Rydberg blockade on a 22-site patch of the Lieb lattice, at detuning Δ = 6

22 atoms sit on a square grid of spacing 1 (dots are empty):
  .  .  1  2  3  4
  .  .  5  .  6  .
  7  8  9 10 11 12
 13  . 14  . 15  .
 16 17 18 19 20  .
 21  . 22  .  .  .
A radius of 1.6 blockades 43 pairs. No such pair may be doubly excited. In units of half the Rabi frequency, H = −Σ σˣᵢ − Δk on the allowed configurations, where k counts excited atoms and Δ = 6. Bound the lowest energy E₀.

Bounds, including those on Hψ/ψ, ⟨k⟩ and the cliques' levels, are rounded outwards (lower ones down, upper ones up). Widths come from the printed bounds.

Keeping the blockade only inside the cliques {1,2,5}, {3,4,6}, {7,8,13}, {9,10,14}, {11,12,15}, {16,17,21}, {18,19,22}, {20} enlarges the space, which can only lower the energy. Each clique is then a superatom whose drive grows as √size, with lowest level −(6 + √(36 + 4×3))/2 > −6.465 and −(6 + √(36 + 4×1))/2 > −6.163, so E₀ ≥ −7×6.465 − 6.163 = −51.418.

Off-diagonal elements are ≤ 0, so E₀ ≥ min Hψ/ψ for any ψ > 0 (Barta). The N(k) configurations with k excitations leave at most F(k) atoms free to be excited. Take ψ = 2.1ᵏ. Then Hψ/ψ (last column) is lowest for an excited set that leaves the most free:
k | N | such a set | its free atoms | F | −k/2.1 − 6k − 2.1F ≥
0 | 1 | {} | {1…22} | 22 | −46.2
1 | 22 | {1} | {3,4,6…22} | 19 | −46.38
2 | 188 | {1,3} | {7…22} | 16 | −46.56
3 | 808 | {4,12,20} | {1,2,5,7,8,9,10,13,14,16,17,18,21,22} | 14 | −48.83
4 | 1897 | {1,3,12,20} | {7,8,9,10,13,14,16,17,18,21,22} | 11 | −49.01
5 | 2486 | {4,12,20,21,22} | {1,2,5,7,8,9,10,13,14} | 9 | −51.29
6 | 1790 | {1,3,12,20,21,22} | {7,8,9,10,13,14} | 6 | −51.46
7 | 656 | {1,3,7,12,16,20,22} | {9,10,14} | 3 | −51.64
8 | 96 | {1,3,7,9,11,16,18,20} | {} | 0 | −51.81
So this ψ gives E₀ ≥ −51.81. From above, ψ = 5.1ᵏ weights the rows by N×26.01ᵏ, mostly k = 6 (2.1%), k = 7 (20.3%) and k = 8 (77.4%). The unrounded weights give ⟨k⟩ ≥ 7.7503, so E₀ ≤ −(6 + 2/5.1)⟨k⟩ ≤ −49.54.

Now let ψ be any function of k. Barta gives E₀ ≥ −51.72 if every ratio r(k) = ψ(k+1)/ψ(k) has F(k)r(k) ≤ 51.72 − 6k − k/r(k−1). Rounding each down:
  r(0) = 51.72/22 → 2.35
  r(1) = (51.72 − 6 − 1/2.35)/19 → 2.383
  r(2) = (51.72 − 12 − 2/2.383)/16 → 2.43
  r(3) = (51.72 − 18 − 3/2.43)/14 → 2.32
  r(4) = (51.72 − 24 − 4/2.32)/11 → 2.363
  r(5) = (51.72 − 30 − 5/2.363)/9 → 2.178
  r(6) = (51.72 − 36 − 6/2.178)/6 → 2.16
  r(7) = (51.72 − 42 − 7/2.16)/3 → 2.159
and finally 51.72 − 48 − 8/2.159 ≈ 0.015 ≥ 0. This is a tridiagonal eigenproblem with squared off-diagonals (k+1)F(k) = 22, 38, 48, 56, 55, 54, 42, 24. Rayleigh's upper bound replaces F(k) by its mean (k+1)N(k+1)/N(k), giving 22, 2²×188/22 ≈ 34.2, 3²×808/188 ≈ 38.7, 4²×1897/808 ≈ 37.6, 5²×2486/1897 ≈ 32.8, 6²×1790/2486 ≈ 25.9, 7²×656/1790 ≈ 18.0, 8²×96/656 ≈ 9.37.

Or each excited atom brings its own factor:
atoms | neighbours | factor | true occupation ≈
1, 7 | 1: {2,5} | 2.15 | 0.66
4, 21 | 4: {3,6} | 3.1 | 0.72
20 | 20: {15,19} | 5.52 | 0.97
3, 16 | 3: {2,4,6} | 3.1 | 0.23
12, 22 | 12: {6,11,15} | 3.1 | 0.76
2, 13 | 2: {1,3,5,6} | 2.15 | 0.24
9 | 9: {5,8,10,14} | 2.15 | 0.35
11, 18 | 11: {6,10,12,15} | 3.1 | 0.20
5, 8 | 5: {1,2,8,9,10} | 2.15 | 0.05
15, 19 | 15: {10,11,12,19,20} | 0.33 | <0.0001
6, 17 | 6: {2,3,4,10,11,12} | 0.26 | <0.0001
10, 14 | 10: {5,6,9,11,14,15} | 2.15 | 0.30
Of the 7944 configurations, none is worse than the first of these three:
  {1,6,7,9,15} excited, {16,17,18,21,22} free: −30 − 3/2.15 − 1/0.26 − 1/0.33 − 4×3.1 − 0.26 ≥ −50.932
  {2,4,8,10,12,17,19} excited, none free: −42 − 3/2.15 − 2/3.1 − 1/0.26 − 1/0.33 ≥ −50.917
  {1,4,8,10,12,17,19} excited, none free: −42 − 3/2.15 − 2/3.1 − 1/0.26 − 1/0.33 ≥ −50.917
So E₀ ≥ −50.932, against −51.81 with one factor.

Barta's and Rayleigh's bounds, each optimized separately, with parameters counted after symmetry and widths relative to the 2.2378 that driving provably gains below −48:
  ψ(k), from the two tridiagonal eigenvalues (8 parameters): [−51.7105, −49.5447], 96.8%
  a factor per excited atom (12 parameters, 0.2 s): [−50.8656, −50.1440], 32%
  × a function of k (19 parameters, 0.2 s): [−50.8387, −50.1443], 31%
  × a factor per free atom (28 parameters, 1 s): [−50.3263, −50.2314], 4.2%
  × pair factors at distance 2 in the blockade graph (58 parameters, 4 s): [−50.3068, −50.2322], 3.3%
  eigenvector (all 7944 configurations): [−50.2379, −50.2378]

Eigenvectors also give E₀ ≥ −48.3266 at Δ = 5.75 and −52.1555 at 6.25. By concavity in Δ, the ground state's ⟨k⟩ lies between 4(50.2378 − 48.3266) = 7.6448 and 4(52.1555 − 50.2378) = 7.6708. So a measurement finds one of the 96 maximum independent sets with probability ≥ ⟨k⟩ − 7 ≥ 0.6448 (numerically 0.71).